The transverse-field Ising model on a pair of 7-rings joined by one bond, at Γ = 1.5

With Pauli matrices on 14 sites, H = C − Γ Σ Xᵢ and C = Σ J ZᵢZⱼ over 15 bonds:
J = −1 on 1–2, 1–7, 1–8, 2–3, 3–4, 4–5, 5–6, 6–7, 8–9, 8–14, 9–10, 10–11, 11–12, 12–13, 13–14
Bound the lowest energy E₀.

Bounds are rounded outwards (lower ones down, upper ones up), and the values g(b) are rounded down before they are summed. Errors come from the printed bounds.

C is least, −15, in 2 configurations, such as all up. So −15 − 14×1.5 = −36 ≤ E₀ ≤ −21, the energy with every X = 1. Give each site half of its bonds' energy, of size at most ½Σ|J|. Xᵢ anticommutes with that, so E₀ ≥ −12×√(1.5² + 1²) − 2×√(1.5² + 1.5²) ≥ −25.876.

No off-diagonal element is positive, so E₀ ≥ min Hψ/ψ over configurations, for any ψ > 0 (Barta). Take ψ = r^(C/2) with r = 0.726. If flipping site i raises C by 2bᵢ, then Hψ/ψ = Σ g(bᵢ) with g(b) = −b/2 − 1.5×0.726ᵇ, which is at least −2.074 at b = 3, −1.791 at 2, −1.589 at 1, −1.5 at 0, −1.567 at −1, −1.846 at −2, −2.42 at −3. The worst configuration at each value of C:
C | configurations | down spins of the worst | Hψ/ψ
−15 | 2 | {} | 2g(3) + 12g(2) ≥ −25.64
−13 | 2 | {1…7} | 12g(2) + 2g(1) ≥ −24.67
−11 | 84 | {3} | 2g(3) + 9g(2) + 2g(0) + g(−2) ≥ −25.113
−9 | 84 | {1} | 10g(2) + g(1) + 2g(0) + g(−3) ≥ −24.919
−7 | 1022 | {3,5} | 2g(3) + 7g(2) + 2g(0) + 3g(−2) ≥ −25.223
−5 | 1022 | {2…8} | 8g(2) + 4g(0) + 2g(−3) ≥ −25.168
−3 | 2968 | {2,4,6} | g(3) + 6g(2) + g(1) + g(0) + 5g(−2) ≥ −25.139
−1 | 2968 | {2,7,8} | 6g(2) + 4g(0) + 2g(−2) + 2g(−3) ≥ −25.278
1 | 3038 | {3,5,10,12} | 2g(3) + 2g(2) + 4g(0) + 6g(−2) ≥ −24.806
3 | 3038 | {2,4,7,8} | 4g(2) + 4g(0) + 4g(−2) + 2g(−3) ≥ −25.388
5 | 980 | {2,4,6,10,12} | g(3) + g(2) + g(1) + 3g(0) + 8g(−2) ≥ −24.722
7 | 980 | {2,4,7,8,10} | 2g(2) + 4g(0) + 6g(−2) + 2g(−3) ≥ −25.498
9 | 98 | {2,4,6,9,11,13} | 2g(1) + 2g(0) + 10g(−2) ≥ −24.638
11 | 98 | {2,4,7,8,10,12} | 4g(0) + 8g(−2) + 2g(−3) ≥ −25.608
So Barta's bound is E₀ ≥ −25.64.

The eigenvector certifies −23.65834 ≤ E₀ ≤ −23.65833. It has mean X ≈ 0.85, and weight ≈ 0.030 on the 2 minima of C. Optimized Barta and Rayleigh bounds, with sizes counted after symmetry, and errors from that upper end relative to the 2.65833 that it gains below −21:
  log ψ ∝ C (1 parameter): −25.629 (74%) and −23.523 (5.1%)
  a weight per bond (5 parameters): −25.518 (70%) and −23.524 (5.1%)
  + ZᵢZⱼ at distance 2 (10 parameters, 0.2 s): −24.360 (26%) and −23.632 (0.99%)
  + all ZᵢZⱼ (22 parameters, 0.3 s): −23.947 (11%) and −23.6551 (0.12%)
  + any function of each bᵢ (23 parameters, 0.1 s): −23.884 (8.5%) and −23.6559 (0.091%)
Minimizing ⟨H⟩ subject only to ⟨O†O⟩ ≥ 0 needs no enumeration. It gives −23.919 (9.8%; 70 moments) with O spanned by 1 and single Paulis, −23.919 (9.8%; 128 moments) with bond ZZ too and −23.686 (1.0%; 664 moments, 0.7 s) with all bond strings.

The two simple lower bounds at other fields, each retuned:
Γ | anticommutation ≥ | r | Barta ≥ | E₀ ≤
0.25 | −15.42 | 0.38 | −15.47 | −15.20
1 | −20.58 | 0.638 | −20.41 | −18.55
3 | −44.66 | 0.8462 | −44.42 | −43.26
10 | −140.83 | 0.951 | −140.73 | −140.37